Order of two Bloch levels at Γ in a simple cubic lattice with space group Pm3̄n

A particle in the infinite continuum has H = −∇² + V, with

V = 0.8 C₁ + 0.4 C₂
C₁ = cos 2x cos y − cos 2x cos z + cyclic
C₂ = cos 3x cos y + cos 3x cos z + cyclic

Lengths are in units of a/2π and energies of (2πħ/a)²/2m, for a cube of side a. Reciprocal vectors G = (h, j, l) have integer entries, and |G|² = h² + j² + l².

At Bloch vector k = (0, 0, 0), sector A is even under (x, y, z) → (−x, y, z), and odd under (y + π, x + π, z + π) and (x, y, −z). Sector B is even under (−x, y, z), and odd under (−y + π, −x + π, z + π) and (−z + π, y + π, −x + π). Bound their lowest levels, E_A and E_B, and Δ = E_B − E_A. “+ cyclic” adds the two images, under x → y → z → x, of all the terms before it in its sum.

Bounds are rounded outwards (lower ones down, upper ones up), and each term in a sum's upper bound is rounded up. Percentages, and bounds on Δ for this V, come from the printed numbers.

Term by term V ≥ −(0.8×6 + 0.4×6) = −7.2, and subdividing the cell proves V ≥ v = −4.01.

Sector A has symmetrized waves of kinetic energy 1, 2, 3, …, of which nine are needed.

function | kinetic energy t | mean square
f₁ = sin z | 1 | 1/2
f₂ = cos x sin z − cos y sin z | 2 | 1/2
f₃ = cos x sin 2z + cos y sin 2z | 5 | 1/2
f₄ = cos 2x cos y sin z − cos x cos 2y sin z | 6 | 1/4
f₅ = cos 2x sin 2z − cos 2y sin 2z | 8 | 1/2
f₆ = cos x sin 3z − cos y sin 3z | 10 | 1/2
f₇ = cos 3x cos y sin z + cos x cos 3y sin z | 11 | 1/4
f₈ = cos 3x sin 2z + cos 3y sin 2z | 13 | 1/2
f₉ = cos x sin 4z + cos y sin 4z | 17 | 1/2

C₁f₁ = −(1/2) f₂ + f₄ − (1/2) f₅ + (1/2) f₆
C₂f₁ = −(1/2) f₃ + f₇ + (1/2) f₈ + (1/2) f₉
Vf₁ = −0.4 f₂ − 0.2 f₃ + 0.8 f₄ − 0.4 f₅ + 0.4 f₆ + 0.4 f₇ + 0.2 f₈ + 0.2 f₉

So f₁ has energy θ = 1, and squared couplings (after normalization) w₂ = 0.4² = 0.16, w₃ = 0.2² = 0.04, w₄ = 0.8²/2 = 0.32, w₅ = 0.4² = 0.16, w₆ = 0.4² = 0.16, w₇ = 0.4²/2 = 0.08, w₈ = 0.2² = 0.04 and w₉ = 0.2² = 0.04. Orthogonal to f₁, H ≥ t + v ≥ 2 − 4.01 = −2.01. By the Schur complement, any E below −2.01 with Σ w/(t + v − E) ≤ θ − E is a lower bound. At E = −2.07 the sum is 0.16/0.06 + 0.04/3.06 + 0.32/4.06 + 0.16/6.06 + 0.16/8.06 + 0.08/9.06 + 0.04/11.06 + 0.04/15.06 ≤ 2.667 + 0.014 + 0.079 + 0.027 + 0.020 + 0.009 + 0.004 + 0.003 = 2.823, and θ − E = 3.07, so E_A ≥ −2.07. Temple's inequality gives nothing from f₁, since −2.01, the bound on the sector's second level, doesn't exceed θ. V averages 0 in f₂, so f₁ + u f₂ has energy (1 − 0.8 u + 2 u²)/(1 + u²), and u = 0.35 gives E_A ≤ 0.86.

Sector B starts at t = 1, 3, 5, …, of which seven are needed.

function | t | mean square
g₁ = cos x + cos y + cos z | 1 | 3/2
g₂ = cos 2x cos y + cos 2x cos z + cyclic | 5 | 3/2
g₃ = cos 3x + cos 3y + cos 3z | 9 | 3/2
g₄ = cos 3x cos y − cos 3x cos z + cyclic | 10 | 3/2
g₅ = cos 3x cos y cos z + cyclic | 11 | 3/8
g₆ = cos 3x cos 2y + cos 3x cos 2z + cyclic | 13 | 3/2
g₇ = cos 4x cos y + cos 4x cos z + cyclic | 17 | 3/2

C₁g₁ = (1/2) g₄
C₂g₁ = (1/2) g₂ + g₃ + 2 g₅ + (1/2) g₆ + (1/2) g₇
Vg₁ = 0.2 g₂ + 0.4 g₃ + 0.4 g₄ + 0.8 g₅ + 0.2 g₆ + 0.2 g₇

Here θ = 1, and w₂ = 0.2² = 0.04, w₃ = 0.4² = 0.16, w₄ = 0.4² = 0.16, w₅ = 0.8²/4 = 0.16, w₆ = 0.2² = 0.04 and w₇ = 0.2² = 0.04. E must stay below 3 − 4.01 = −1.01. At E = −1.02 the sum is 0.04/2.01 + 0.16/6.01 + 0.16/7.01 + 0.16/8.01 + 0.04/10.01 + 0.04/14.01 ≤ 0.020 + 0.027 + 0.023 + 0.020 + 0.004 + 0.003 = 0.097, and θ − E = 2.02, so E_B ≥ −1.02. Temple fails, as −1.01 ≤ θ. V averages 0 in g₃, so g₁ + u g₃ has energy (1 + 0.8 u + 9 u²)/(1 + u²), and u = −0.05 gives E_B ≤ 0.99.

So far −1.88 ≤ Δ ≤ 3.06, which leaves the order open. Now let P project on a sector's n functions of least kinetic energy, listed above or not. Ritz's upper bound ignores the rest. Schur's lower bound keeps the couplings to them, but lowers V to −4.01 among them. Aronszajn's lowers W = V + 4.01 ≥ 0 to WP(PWP)⁻¹PW, and also bounds the second level, which Temple's inequality needs.

sector | n | Ritz (upper) | Schur | Aronszajn | Temple | (upper − best lower)/splitting | time
A | 1 | 1.00 | −2.07 | −2.03 | no bound | 925% | 4 ms
A | 3 | 0.82 | 0.21 | 0.30 | no bound | 159% | 3 ms
A | 7 | 0.69 | 0.56 | 0.57 | −0.18 | 37% | 3 ms
A | 16 | 0.616 | 0.602 | 0.603 | 0.457 | 4.0% | 5 ms
A | 37 | 0.60582 | 0.60545 | 0.60546 | 0.59690 | 0.11% | 8 ms
A | 83 | 0.6054985 | 0.6054973 | 0.6054973 | 0.6054470 | 0.00037% | 18 ms
B | 1 | 1.00 | −1.02 | −1.02 | no bound | 617% | 4 ms
B | 3 | 0.991 | 0.887 | 0.890 | 0.676 | 31% | 4 ms
B | 7 | 0.9390 | 0.9305 | 0.9306 | 0.8939 | 2.6% | 4 ms
B | 16 | 0.933086 | 0.933012 | 0.933013 | 0.932138 | 0.022% | 5 ms
B | 37 | 0.93302291 | 0.93302256 | 0.93302256 | 0.93301466 | 0.00011% | 6 ms

Hence 0.32752406 ≤ Δ ≤ 0.32752561, and A is lower. Among all the levels at this k (uncertified), E_A is shared by bands 4 to 6 and E_B is band 7.

First-order perturbation theory gives Δ = 0, missing the splitting. Second order gives 1 − 0.16/1 − 0.04/4 − 0.32/5 − 0.16/7 − 0.16/9 − 0.08/10 − 0.04/12 − 0.04/16 ≈ 0.7115 for A, which is provably too high, by about 32% of |Δ|. For B it gives 1 − 0.04/4 − 0.16/8 − 0.16/9 − 0.16/10 − 0.04/12 − 0.04/16 ≈ 0.9304, which is provably too low, by about 0.80% of |Δ|.

With λV in place of V, the two unrounded second-order sums predict Δ ≈ 0.21886 λ².

λ | predicted | certified Δ
−1 | 0.219 | [0.240, 0.241]
0.25 | 0.0137 | [0.0144, 0.0145]
0.5 | 0.0547 | [0.0632, 0.0633]
1 | 0.219 | [0.327, 0.328]
2 | 0.875 | [1.62, 1.63]
4 | 3.50 | [5.03, 5.04]